A lower bound from overlapping impurity models for a C₁₃H₁₃ radical with one hexagon in the Hubbard model

The molecule is C₁₃H₁₃, with the SMILES [CH2]C1=CC=CC(=C)C1=C(C=C)C=C. Its 13 carbons, numbered in that order, have one π orbital each, and the 13 bonds are 1–2–…–7, 8–9–10–11, 12–13, 2–8, 6–8 and 9–12. The Hamiltonian is H = −t Σ hᵢⱼ + U Σ nᵢ↑nᵢ↓, where hᵢⱼ = Σσ (c†ᵢσ cⱼσ + h.c.) hops along a bond. Here t = 1 and U = 1, so energies are in units of t.

We bound E₀, the lowest energy of this finite lattice model with 13 π electrons, by writing H as small impurity models plus free electrons.

Bounds are rounded outwards (lower ones down, upper ones up). Gaps and their percentages come from the printed numbers.

The Hückel levels are ±2.351, ±1.776, ±1.414, ±1.107, ±1, ±0.306 and 0, so 13 free electrons leave an open shell, with one in the orbital at 0. The best determinant found gives −12.747 and a matrix-product state of bond dimension 320 gives E₀ ≤ −12.998. The difference, 0.251, serves as the correlation energy.

Let P be the spin-summed density matrix of free electrons at a temperature τ. For τ = 0.2, the best of seven tried for single atoms, the chemical potential is 0.00 and the occupations, each rounded from its full value, are over 1.99 (×3), 1.99 (×2), 1.64, 1.00, 0.36, 0.01 (×2) and under 0.01 (×3). In P, atom i is tied to just one other orbital, its bath fᵢ ∝ Σ Pᵢⱼcⱼ over j ≠ i. Since n↑n↓ = 0.5(n − 1)² + 0.5(n − 1), we take from H, for each atom, the two-orbital piece 0.5(nᵢ − 1)² − vΣσ(c†ᵢσfᵢσ + h.c.), with fᵢ normalized. What remains has no interaction, and the lowest energies of all the parts add up to a lower bound, although the fᵢ overlap. A piece's lowest energy is 0.25 − √(0.0625 + 4v²). Below, fᵢ is row i of 100P, rounded and without its smallest entries, for the first of the equivalent atoms; v is tuned; and the slack is the piece's mean in the symmetry-averaged trial state less its bound.

atoms | fᵢ ∝ | v | energy ≥ | slack
1, 7 | 68c₂ − 19c₉ − 16c₄ + 12c₁₁ + 12c₁₃ − 3c₆ | 0.12 | −0.0966 | 0.072
2, 6 | 68c₁ + 52c₃ + 46c₈ − 19c₅ − 7c₁₀ − 7c₁₂ − 3c₇ | 0.58 | −0.9367 | 0.020
3, 5 | 66c₄ + 52c₂ − 19c₆ − 5c₉ | 0.2 | −0.2217 | 0.079
4 | 66c₃ + 66c₅ − 18c₈ − 16c₁ − 16c₇ + 4c₁₀ + 4c₁₂ | 0.46 | −0.7034 | 0.018
8 | 56c₉ + 46c₂ + 46c₆ − 21c₁₁ − 21c₁₃ − 18c₄ | 0.24 | −0.2913 | 0.046
9 | 56c₈ + 48c₁₀ + 48c₁₂ − 19c₁ − 19c₇ − 5c₃ − 5c₅ | 0.24 | −0.2913 | 0.048
10, 12 | 84c₁₁ + 48c₉ − 15c₁₃ − 7c₂ − 7c₆ + 4c₄ | 0.58 | −0.9367 | 0.012
11, 13 | 84c₁₀ − 21c₈ − 15c₁₂ + 12c₁ + 12c₇ | 0.2 | −0.2217 | 0.034

The 13 pieces add up to at least −6.1128. H's one-body matrix less theirs has eigenvalues e = ±1.5906, ±0.9861, ±0.6329, ±0.3685, ±0.1957, ±0.0038 and 0, and the remainder is Σ e(n − 1) over those orbitals. With 13 electrons Σ e(n − 1) is at least −7.556, so E₀ ≥ −7.556 − 6.1128 = −13.6688. The 13 pieces' slacks add up to 0.546, which is 81% of the 0.6708 between this and the upper bound.

With P unrounded, τ sets how far the baths reach. A piece can also be a bond with its baths (orthogonalized to it and each other), any one-body terms and tuned shares of U. Each bound is found and verified in about 0.1 s for atoms and 0.5 s for bonds, and gaps are shares of the correlation energy.

τ | neighbours' share of Σ Pᵢⱼ², i ≠ j | E₀ ≥ from 13 atoms | gap | E₀ ≥ from 13 bonds | gap
0.1 | 88% | −13.739 | 295% | −13.218 | 88%
0.2 | 92% | −13.654 | 261% | −13.233 | 94%
0.3 | 94% | −13.660 | 264% | −13.235 | 94%
0.5 | 97% | −13.776 | 310% | −13.237 | 95%
0.7 | 98% | −13.878 | 351% | −13.248 | 100%
1 | 99% | −13.979 | 391% | −13.274 | 110%
2 | 99.9% | −14.101 | 439% | −13.332 | 133%

At τ = 0.1, the 17 connected triples with their baths (up to six orbitals, 33 s) give E₀ ≥ −13.073, a gap of 30%. Without baths, the bounds and gaps are −15.909 (1160%) for atoms, −14.897 (757%) for bonds, −14.033 (412%) for triples and −13.550 (220%) for connected sets of four. At best, −13.073 ≤ E₀ ≤ −12.998. At other U, the best of those temperatures give:

U | best determinant | E₀ ≤ | τ | E₀ ≥ from atoms | gap | τ | E₀ ≥ from bonds | gap
0.5 | −14.319 | −14.384 | 0.1 | −14.675 | 448% | 0.1 | −14.477 | 143%
2 | −9.839 | −10.629 | 0.5 | −11.879 | 158% | 0.7 | −11.044 | 53%
4 | −6.009 | −7.313 | 1 | −9.151 | 141% | 1 | −7.903 | 45%
8 | −3.184 | −4.182 | 2 | −5.859 | 168% | 2 | −4.656 | 47%